The 5dδ level of OB¹²⁺ at R = 0.8 bohr

An electron in ℝ³ has H = −½Δ − 8/r_A − 5/r_B in atomic units, with A and B fixed 0.8 apart. In ξ = (r_A+r_B)/0.8 and η = (r_B−r_A)/0.8, 5dδ has axial angular momentum m = 2, 2 nodes in ξ and no node in η. We enclose the 5dδ eigenvalue E.

Bounds are rounded outwards (lower ones down, upper ones up). Gaps and percentages come from the printed numbers, unless stated otherwise.

At R = 0 the level is the 5d state of charge 13, at −169/50. At large R, 5dδ becomes A's n = 5 parabolic state with n₁ = 2, n₂ = 0, at −32/25.

With E = −(25/8)p², 2r_Ar_B(H−E) splits into
X = −∂(ξ²−1)∂ + 4/(ξ²−1) + p²(ξ²−1) − 10.4ξ on ξ > 1 and Y = −∂(1−η²)∂ + 4/(1−η²) + p²(1−η²) − 2.4η on |η| < 1.
Let α be X's third eigenvalue, and β Y's lowest. Both grow with p, and they cancel at the p of 5dδ. So any p and λ with α ≥ λ ≥ −β prove E ≥ −(25/8)p², and the reverse inequalities prove the reverse.

For a lower bound take p = 1.02 and λ = −6, and put ν = 10.4/2p = 260/51 and x = 2.04(ξ−1). Expand in Laguerre functions, f = x e^(−x/2) Σ cₖLₖ⁽²⁾(x), whose squared norms go as the binomials C(k+2,2). X is the diagonal 4.08(k+3/2) − ν(ν−1) − 10.4, plus D†D with D = x d/dx + x/2 − 209/51, minus 4.08/(x+4.08). D†D is a sum of squares that link neighbouring k. The last term is −1 plus more squares, since f²x/(x+4.08) is the minimum of (f−d)² + xd²/4.08 over a second series d with coefficients dₖ. Dropping the squares that reach k ≥ 5 can only lower X + 6. It leaves a diagonal tail ≥ 0.228 and this form, exact in the proof and rounded here:
−20.17c₀² − 48.28c₁² − 72.07c₂² − 79.32c₃² − 57.78c₄² + (3.098c₀ + 3c₁)² + 3(2.098c₁ + 4c₂)² + 6(1.098c₂ + 5c₃)² + 10(0.09804c₃ + 6c₄)² + (c₀ − d₀)² + 3(c₁ − d₁)² + 6(c₂ − d₂)² + 10(c₃ − d₃)² + 15(c₄ − d₄)² + 0.7353(d₀ − d₁)² + 2.941(d₁ − d₂)² + 7.353(d₂ − d₃)² + 14.71(d₃ − d₄)².
Gaussian elimination, here and below on the exact form, gives the pivots 1.74 (d₀), −10.2 (c₀), 6.38 (d₁), −16.4 (c₁), 15.1 (d₂), 23.2 (c₂), 27.8 (d₃), 33.4 (c₃), 21.8 (d₄), 306 (c₄). Each negative one counts an eigenvalue under λ, and with 2 negative pivots, α ≥ −6.

On series Σ (2l+1)uₗPₗ⁽²⁾(η) of associated Legendre functions, Y − 6 has the form Σ C(l+2,4)[(2l+1)(l²+l−8.4)uₗ² + 2.4(l+3)(uₗ−uₗ₊₁)² + 1.0404(l+3)(l+4)(uₗ−uₗ₊₂)²/(2l+3)]. Dropping the squares that reach l ≥ 6 leaves a tail ≥ 33.6 and this symmetric 4×4 band matrix:
l | diagonal | to l+1 | to l+2 | pivot
2 | 4.459 | −12 | −4.459 | 4.46
3 | 234.3 | −72 | −24.28 | 202
4 | 1894 | −252 | – | 1855
5 | 8592 | – | – | 8552
With no negative pivot, β ≥ 6 and E ≥ −(25/8)(1.02)² ≥ −3.26.

For an upper bound keep every square, but set the coefficients with k ≥ 5 or l ≥ 6 to zero, which can only raise α and β. At p = 0.985, λ = −6.7 and ν = 1040/197, X + 6.7 gives
−21.38c₀² − 52.32c₁² − 81.00c₂² − 95.61c₃² − 84.31c₄² + (3.279c₀ + 3c₁)² + 3(2.279c₁ + 4c₂)² + 6(1.279c₂ + 5c₃)² + 10(0.2792c₃ + 6c₄)² + 15(−0.7208c₄)² + (c₀ − d₀)² + 3(c₁ − d₁)² + 6(c₂ − d₂)² + 10(c₃ − d₃)² + 15(c₄ − d₄)² + 0.7614(d₀ − d₁)² + 3.046(d₁ − d₂)² + 7.614(d₂ − d₃)² + 15.23(d₃ − d₄)² + 26.65d₄²,
with pivots 1.76 (d₀), −10.2 (c₀), 6.50 (d₁), −17.0 (c₁), 15.4 (d₂), 21.9 (c₂), 28.3 (d₃), −2.22 (c₃), 49.5 (d₄), 412 (c₄), so α < −6.7. Y − 6.7 gives Σ C(l+2,4)[(2l+1)(l²+l−9.1)uₗ² + 2.4(l+3)(uₗ−uₗ₊₁)² + 0.970225(l+3)(l+4)(uₗ−uₗ₊₂)²/(2l+3)], which is about −3.8 at (u₂, u₃, u₄, u₅) = (15, 1, 0, 0). So β < 6.7 and E < −3.03.

Keeping N Laguerre and L Legendre terms, and tuning p, gives these bounds on E. The spreads are the distances between the two bounds on α, and on β, at the true p.
N | L | α spread | β spread | lower | upper | gap/(−E) | time
0 | 0 | – | – | −5.67 | none | – | 5 ms
4 | 2 | 6 | 0.9 | −3.67 | −3.03 | 21% | 7 ms
5 | 4 | 2 | 0.0003 | −3.17 | −3.04 | 4.3% | 7 ms
6 | 4 | 5×10⁻⁵ | 0.0003 | −3.042372 | −3.042316 | 0.0018% | 7 ms
8 | 6 | 1×10⁻⁶ | 2×10⁻⁸ | −3.04232184 | −3.04232166 | 5.9×10⁻⁶% | 7 ms
The first row, with no squares, solves 14p + 5.2/p − 27.04/p² = 7.8. With long cuts but one whole group of squares omitted, the bound is −4.77 without D†D (57% too low), −3.39 without 2.4(1−η) (11% too low), −3.17 without p²(1−η²) (4.2% too low) and −3.108 without the differences of the dₖ (2.2% too low).

Uncertified, the eigenfunctions of X and Y for 5dδ have ⟨ξ⟩ = 3.766, ⟨ξ²⟩ = 21.91, ⟨η⟩ = 0.119 and ⟨η²⟩ = 0.155. So ⟨1/r_A⟩ = (5/2)(3.766 + 0.119)/(21.91 − 0.155) = 0.446, ⟨1/r_B⟩ = (5/2)(3.766 − 0.119)/(21.91 − 0.155) = 0.419. Their unrounded values give ⟨−½Δ⟩ = 2.62 and, by the virial theorem, dE/dR = 0.52.

Changing B's charge at R = 0.8, cuts that reach a gap of 0.01% before rounding give:
Z_B | p | N | L | E
0 | 0.64 | 8 | 5 | [−1.2801, −1.2799]
1.25 | 0.73 | 7 | 4 | [−1.6585, −1.6583]
2.5 | 0.82 | 7 | 4 | [−2.0784, −2.0782]
3.75 | 0.90 | 6 | 4 | [−2.5396, −2.5395]
5 | 0.99 | 6 | 4 | [−3.0424, −3.0423]
6.25 | 1.1 | 6 | 4 | [−3.5876, −3.5875]
7.5 | 1.2 | 5 | 3 | [−4.1766, −4.1762]